Partition function of an Ising spin glass on a 3×5 cylinder

Spins σ = ±1 on sites a to o have H = −ΣJσσ′ over 27 bonds.
J = 1: ak, bc, bl, de, di, dn, eo, fg, fk, gh, gl, hi, kl, mn, no
J = −1: ab, af, bg, cd, ch, cm, ej, hm, ij, in, jo, lm
Bound ln Z at kT = 2.

Bounds are rounded outwards (lower ones down, upper ones up), and the gaps between them come from the printed numbers.

As a trial state, keep only the tree ab, bc, cd, cm, de, dn, ej, eo, fg, fk, gh, gl, ij, lm. Correlations multiply along it, with t = tanh(1/2) = 0.4621, so the other bonds' J⟨σσ⟩ are: af via bcmlg, t⁶; ak via bcmlgf, −t⁷; bg via cml, −t⁴; bl via cm, t³; ch via mlg, −t⁴; di via ej, t³; hi via glmcdej, −t⁸; hm via gl, t³; in via jed, −t⁴; jo via e, t²; kl via fg, t³; mn via cd, t³; no via de, t³. Gibbs–Bogoliubov adds (t² + 6t³ − 3t⁴ + t⁶ − t⁷ − t⁸)/T to 15 ln 2 + 14 ln cosh(1/2), so ln Z ≥ 12.414. Retuning the tree's correlations gives 12.611, with eo moving most, to 0.80.

If a random tree contains each bond with probability ρ, then H is the mean of tree models with couplings J/ρ, and convexity bounds ln Z from above. With the two trees
ak, bg, bl, cd, ch, de, di, fg, fk, hm, ij, jo, lm, mn
ab, af, bc, cm, dn, ej, eo, gh, gl, hi, hm, in, kl, no
equally likely, ln Z ≤ 15 ln 2 + 13 ln cosh(1) + ln cosh(1/2) ≤ 16.157. Over all 910,803 spanning trees, ρ is the effective resistance: 38/87 on ch, cm, hm; about 0.44 on bg, bl, di, dn, gl, in; about 0.53 on af, ak, ej, eo, fk, jo; 311/551 on bc, cd, gh, hi, lm, mn; 321/551 on ab, de, fg, ij, kl, no. The unrounded values give 16.132.

Any n sites can hold Σρ ≤ n − 1, and within that limit the best ρ evens out |J|/ρ. The densest part is the whole graph, with Σ|J| = 27 for 14 tree bonds. So ln Z ≤ 15 ln 2 + 14 ln cosh(27/28) ≤ 16.094, whatever the signs.

Splitting Z by the relative signs of some spins merges them into one, which feels the sum of their fields. Each line bounds one branch's ln Z with its own best ρ, after any constant ΣJσσ′/T among the merged spins.
c = h: field b − d + g + i − 2m; −1/2 + 14 ln 2 + 13 ln cosh(1) ≤ 14.844
c = −h: field b − d − g − i; 1/2 + 14 ln 2 + 13 ln cosh(12/13) ≤ 15.099
c = h = l: field 2b − d + 2g + i + k − 3m; −1/2 + 13 ln 2 + ln cosh(3/2) + 2 ln cosh(5/4) + 9 ln cosh(1) ≤ 14.5419
c = h = −l: field −d + i − k − m; −1/2 + 13 ln 2 + 7 ln cosh(13/14) + 4 ln cosh(3/4) + ln cosh(1/2) ≤ 12.3276
c = −h = l: field 2b − d − i + k − m; 1/2 + 13 ln 2 + ln cosh(1) + 7 ln cosh(13/14) + 4 ln cosh(7/8) ≤ 13.9765
c = −h = −l: field −d − 2g − i − k + m; 1/2 + 13 ln 2 + ln cosh(1) + 7 ln cosh(13/14) + 4 ln cosh(7/8) ≤ 13.9765
c = h = l = n: field 2b + 2g + k − 2m + o; −1/2 + 12 ln 2 + 2 ln cosh(5/4) + 4 ln cosh(1) + 4 ln cosh(3/4) + ln cosh(1/2) ≤ 11.9776
c = h = l = −n: field 2b − 2d + 2g + 2i + k − 4m − o; −1/2 + 12 ln 2 + ln cosh(2) + 4 ln cosh(5/4) + 6 ln cosh(1) ≤ 14.2885
c = h = −l = n: field −k + o; −1/2 + 12 ln 2 + 8 ln cosh(3/4) + 2 ln cosh(1/2) ≤ 10.1242
c = h = −l = −n: field −2d + 2i − k − 2m − o; −1/2 + 12 ln 2 + 2 ln cosh(5/4) + 4 ln cosh(1) + 4 ln cosh(3/4) + ln cosh(1/2) ≤ 11.9776
c = −h = l = n: field 2b − 2i + k + o; 1/2 + 12 ln 2 + 2 ln cosh(1) + 8 ln cosh(7/8) ≤ 12.4220
c = −h = l = −n: field 2b − 2d + k − 2m − o; 1/2 + 12 ln 2 + 3 ln cosh(1) + 8 ln cosh(7/8) ≤ 12.8558
c = −h = −l = n: field −2g − 2i − k + 2m + o; 1/2 + 12 ln 2 + 3 ln cosh(1) + 8 ln cosh(7/8) ≤ 12.8558
c = −h = −l = −n: field −2d − 2g − k − o; 1/2 + 12 ln 2 + 2 ln cosh(1) + 8 ln cosh(7/8) ≤ 12.4220
The table sums Z over these branches and those of further splits, giving each its own retuned tree for the lower bound. The spins are picked greedily for the upper bound, in an untimed search. Gaps are relative to ln Z − 15 ln 2, which by enumeration is 3.037.
spins merged | ln Z ≥ | ln Z ≤ | gap | time
ch | 12.761 | 15.673 | 96% | 0.2 s
chl | 12.870 | 15.351 | 82% | 0.3 s
chln | 13.085 | 14.982 | 62% | 0.4 s
chlnb | 13.111 | 14.711 | 53% | 0.8 s
chlnbf | 13.247 | 14.342 | 36% | 1 s
chlnbfa | 13.252 | 14.052 | 26% | 2 s
chlnbfaj | 13.363 | 13.819 | 15% | 4 s

Of five rings of 3 bonds, afk, bgl, chm and din are frustrated; of twelve rings of 4 bonds, abgf, ablk and ijon are frustrated. Enumeration gives the levels −17 (×18), −15 (×60), −13 (×170), −11 (×538), … and ln Z = 13.434. Bethe's choice ρ = 1 gives 13.640. At other temperatures, without branching, ln Z is bounded as follows.
T | tree ≥ | exact | reweighted ≤
8 | 10.50 | 10.60 | 10.81
4 | 10.87 | 11.20 | 11.97
1 | 19.38 | 20.44 | 27.99
1/2 | 35.62 | 36.95 | 54.70